Local energies of the compass ladder in a field

Each cell n ∈ ℤ has two spins ½, with Pauli matrices (Xₙ, Yₙ, Zₙ) and (X′ₙ, Y′ₙ, Z′ₙ), and

H = Σₙ [−ZₙZₙ₊₁ − Z′ₙZ′ₙ₊₁ − XₙX′ₙ − 0.5 (Xₙ + X′ₙ)].

Bound the ground-state energy per cell, e, by Barta's inequality with Jastrow functions.

Bounds are rounded outwards (lower ones down, upper ones and ⟨H⟩ up), but a fraction's decimal after ≈ is rounded to the nearest. Gaps come from the printed bounds.

No off-diagonal element in the z basis is positive. The ground state is then nonnegative, so for any ψ > 0, e is an average of the local energy Hψ/ψ per cell over configurations, and at least its minimum. A pattern lists the sites in the order 1, 1′, 2, … and repeats.

For ψ = 1 the local energy is −4 on ↑↑, −2 on ↑↑↑↓, 0 on ↑↑↓↓ and −8/3 on ↑↑↑↑↑↓, and a search of all patterns finds nothing lower than −4.

For ψ = Πₙ u^((1/2) (ZₙZₙ₊₁ + Z′ₙZ′ₙ₊₁)), lowering Zₙ and lowering Z′ₙ multiplies ψ by u^(−Zₙ₋₁ − Z′ₙ₋₁ − Zₙ₊₁ − Z′ₙ₊₁); lowering Zₙ and raising Z′ₙ, by u^(−Zₙ₋₁ + Z′ₙ₋₁ − Zₙ₊₁ + Z′ₙ₊₁); lowering Zₙ, by u^(−Zₙ₋₁ − Zₙ₊₁); lowering Z′ₙ, by u^(−Z′ₙ₋₁ − Z′ₙ₊₁) (with the values before the move).

pattern | local energy | at u = 4/3
↑↑ | −2 − u⁻⁴ − u⁻² | −2.8789
↑↑↑↓ | −1 − 0.5(u⁻² + u²) | −2.1701
↑↑↓↓ | 2 − u² − u⁴ | −2.9383
↑↑↑↑↑↓ | −4/3 − (7/6)u⁻² − (1/6)u² | −2.2859
↑↑↑↑↓↓ | −2/3 − (1/3)(u² + u⁴) | −2.3128

Each piece of the local energy depends on at most six consecutive spins, so a configuration is a path through overlapping words, and the lowest is a cycle. The table shows a few, including the lowest from a search of them all, the pattern ↑↑↓↓, so e ≥ −238/81 ≈ −2.9383.

For ψ = Πₙ u^((1/2) (ZₙZₙ₊₁ + Z′ₙZ′ₙ₊₁)) v^((1/2) (ZₙZₙ₊₂ + Z′ₙZ′ₙ₊₂)), lowering Zₙ and lowering Z′ₙ multiplies ψ by u^(−Zₙ₋₁ − Z′ₙ₋₁ − Zₙ₊₁ − Z′ₙ₊₁) v^(−Zₙ₋₂ − Z′ₙ₋₂ − Zₙ₊₂ − Z′ₙ₊₂); lowering Zₙ and raising Z′ₙ, by u^(−Zₙ₋₁ + Z′ₙ₋₁ − Zₙ₊₁ + Z′ₙ₊₁) v^(−Zₙ₋₂ + Z′ₙ₋₂ − Zₙ₊₂ + Z′ₙ₊₂); lowering Zₙ, by u^(−Zₙ₋₁ − Zₙ₊₁) v^(−Zₙ₋₂ − Zₙ₊₂); lowering Z′ₙ, by u^(−Z′ₙ₋₁ − Z′ₙ₊₁) v^(−Z′ₙ₋₂ − Z′ₙ₊₂).

pattern | local energy | at u = 13/10, v = 11/10
↑↑ | −2 − u⁻⁴v⁻⁴ − u⁻²v⁻² | −2.7282
↑↑↑↓ | −0.5(u⁻²v⁻² + u²v⁻²) − v⁻⁴ | −1.6259
↑↑↓↓ | 2 − u²v⁻² − u⁴v⁻⁴ | −1.3474
↑↑↑↑↑↓ | −4/3 − (7/6)u⁻²v⁻² − (1/6)u²v² | −2.2447
↑↑↑↑↓↓ | −2/3 − (1/3)(u²v² + u⁴v⁴) | −2.7422
↑↑↑↓↓↓↓↑ | −v² − v⁴ | −2.6741

With words of ten spins, the search finds no cycle below the pattern ↑↑↑↑↓↓, so e ≥ −2.7422.

A matrix-product state of bond dimension 32 gives e ≤ −2.388. Each row below optimizes one factor for every product of z components of its type and of even degree. Distances count places in the order above. The factors printed above were simplified, so a row of the same type can do better. A gap is the distance to −2.388 as a fraction of |e| ≈ 2.388.

products | factors | e ≥ | gap | some lowest patterns | ⟨H⟩ in ψ | time
pairs, distance ≤ 1 | 2 | −4 | 68% | ↑↑, ↑↓, ↓↑ | −1.99999 | 0.01 s
pairs, distance ≤ 2 | 4 | −2.887 | 21% | ↑↑, ↑↓, ↓↑ | −2.329 | 0.01 s
pairs, distance ≤ 3 | 6 | −2.887 | 21% | ↑↑, ↑↓, ↓↑ | −2.329 | 0.01 s
pairs, distance ≤ 4 | 8 | −2.732 | 14% | ↑↑, ↑↓, ↓↑ | −2.335 | 0.04 s
pairs, distance ≤ 5 | 10 | −2.732 | 14% | ↑↑, ↑↓, ↓↑ | −2.335 | 0.1 s
pairs, distance ≤ 6 | 12 | −2.696 | 13% | ↑↑, ↑↓, ↓↑ | not computed | 0.5 s
degree ≤ 4, distance ≤ 3 | 8 | −2.666 | 12% | ↑↑, ↑↓, ↓↑ | −2.356 | 0.04 s
degree ≤ 4, distance ≤ 4 | 16 | −2.544 | 6.5% | ↑↑, ↑↓, ↓↑ | −2.373 | 0.1 s

So local energies and that state give −2.544 ≤ e ≤ −2.388. The lower bound comes from the optimized factors of the row “degree ≤ 4, distance ≤ 4”, by a separate certificate that is not printed. For comparison, locally translation-invariant density matrices on seven spins give e ≥ −2.466 (0.3 s), a gap of 0.078, which is 2.0 times narrower than the 0.156 of local energies. Altogether, with those density matrices, −2.466 ≤ e ≤ −2.388.